Thermal correlation of the spin-½ XYZ model on the square–hexagon–dodecagon lattice at T = 16

The infinite square–hexagon–dodecagon lattice has sites A to L in each cell (x,y). The bonds are A–B, A–C, A–L(0,−1), B–D, B–K(1,−1), C–D, C–E, D–F, E–G, E–H, F–I, F–J, G–J(−1,0), G–K, H–I, H–K, I–L, J–L and their translates, where a bare letter means cell 0. Each site has Pauli matrices X, Y, Z, and H is the sum of XᵢXⱼ + 2 YᵢYⱼ + 4 ZᵢZⱼ over bonds. Bound ⟨Z₁Z₂⟩, where spin 1 is on A and spin 2 is on B, in any equilibrium state at temperature T = 16 that has all of H's symmetries.

Bounds are rounded outwards (lower ones down, upper ones up), and the gaps between them come from the printed numbers.

In equilibrium no local operator a can lower the free energy, which gives the energy–entropy balance ⟨a†[H,a]⟩/T ≥ ⟨a†a⟩ ln(⟨a†a⟩/⟨aa†⟩). The right side is convex, and so at least its tangent (1 + t)⟨a†a⟩ − c⟨aa†⟩ whenever c ≥ eᵗ.

Number the nearby sites 3 = C, 4 = L(0,−1), 5 = D, 6 = K(1,−1). Then [H, X₁] = −4iZ₁Y₂ + 8iY₁Z₂ − 4iZ₁Y₃ + 8iY₁Z₃ − 4iZ₁Y₄ + 8iY₁Z₄ and [H, Z₁] = −2iY₁X₂ + 4iX₁Y₂ − 2iY₁X₃ + 4iX₁Y₃ − 2iY₁X₄ + 4iX₁Y₄, and so on. Symmetry, with complex conjugation, reduces the averages needed below to m₁ = ⟨Z₁Z₂⟩, m₂ = ⟨X₁X₂⟩, m₃ = ⟨Y₁Y₂⟩, m₄ = ⟨Y₁Y₃⟩, m₅ = ⟨Z₁Z₃⟩, m₆ = ⟨Y₁Y₄⟩, m₇ = ⟨Z₁Z₄⟩, m₈ = ⟨Z₂Z₃⟩, m₉ = ⟨Z₂Z₄⟩, m₁₀ = ⟨X₁X₃⟩ and m₁₁ = ⟨X₁X₄⟩. Each inequality is scaled to whole numbers.

For a lower bound:
a = −iY₂ − Z₁X₂ has ⟨a†a⟩ = 2 − 2m₁, ⟨aa†⟩ = 2 + 2m₁ and ⟨a†[H,a]⟩ = 16 − 16m₁ − 4m₂ − 4m₃ − 8m₄ − 16m₅ − 8m₆ − 16m₇ + 16m₈ + 16m₉ − 4m₁₀ − 4m₁₁, and with t = 2, c = 15/2 gives 40 + 80m₁ − m₂ − m₃ − 2m₄ − 4m₅ − 2m₆ − 4m₇ + 4m₈ + 4m₉ − m₁₀ − m₁₁ ≥ 0.
As no m exceeds 1 in size, m₁ ≥ −4/5.

Imposing this for every a on k connected sites, at 12 equally spaced t up to ±1.1, with stationarity and positive density matrices on k + 1 sites, is a semidefinite program. Gaps are relative to the size of a 14-site cluster's uncertified −0.26.
k | shapes of k sites | unknown averages | m₁ ≥ | m₁ ≤ | gap | time
1 | 1 | 9 | −1.000 | 1.000 | 769% | 0.1 s
2 | 3 | 18 | −0.614 | 0.133 | 287% | 0.5 s
3 | 3 | 189 | −0.498 | −0.017 | 185% | 6 s

At k = 3, the range is [−1.000, 1.000] without the balance inequalities, [−0.986, 0.182] with only the negative t, [−0.499, −0.004] with only the positive t, and [−0.560, −0.011] with four t up to ±0.9. Leaving out stationarity changes neither end by as much as 0.001. At other temperatures, with the t spaced to suit, it is [−0.075, −0.050] at T = 64, [−0.182, −0.069] at T = 32, [−0.948, 0.194] at T = 8 and [−0.989, 0.440] at T = 4.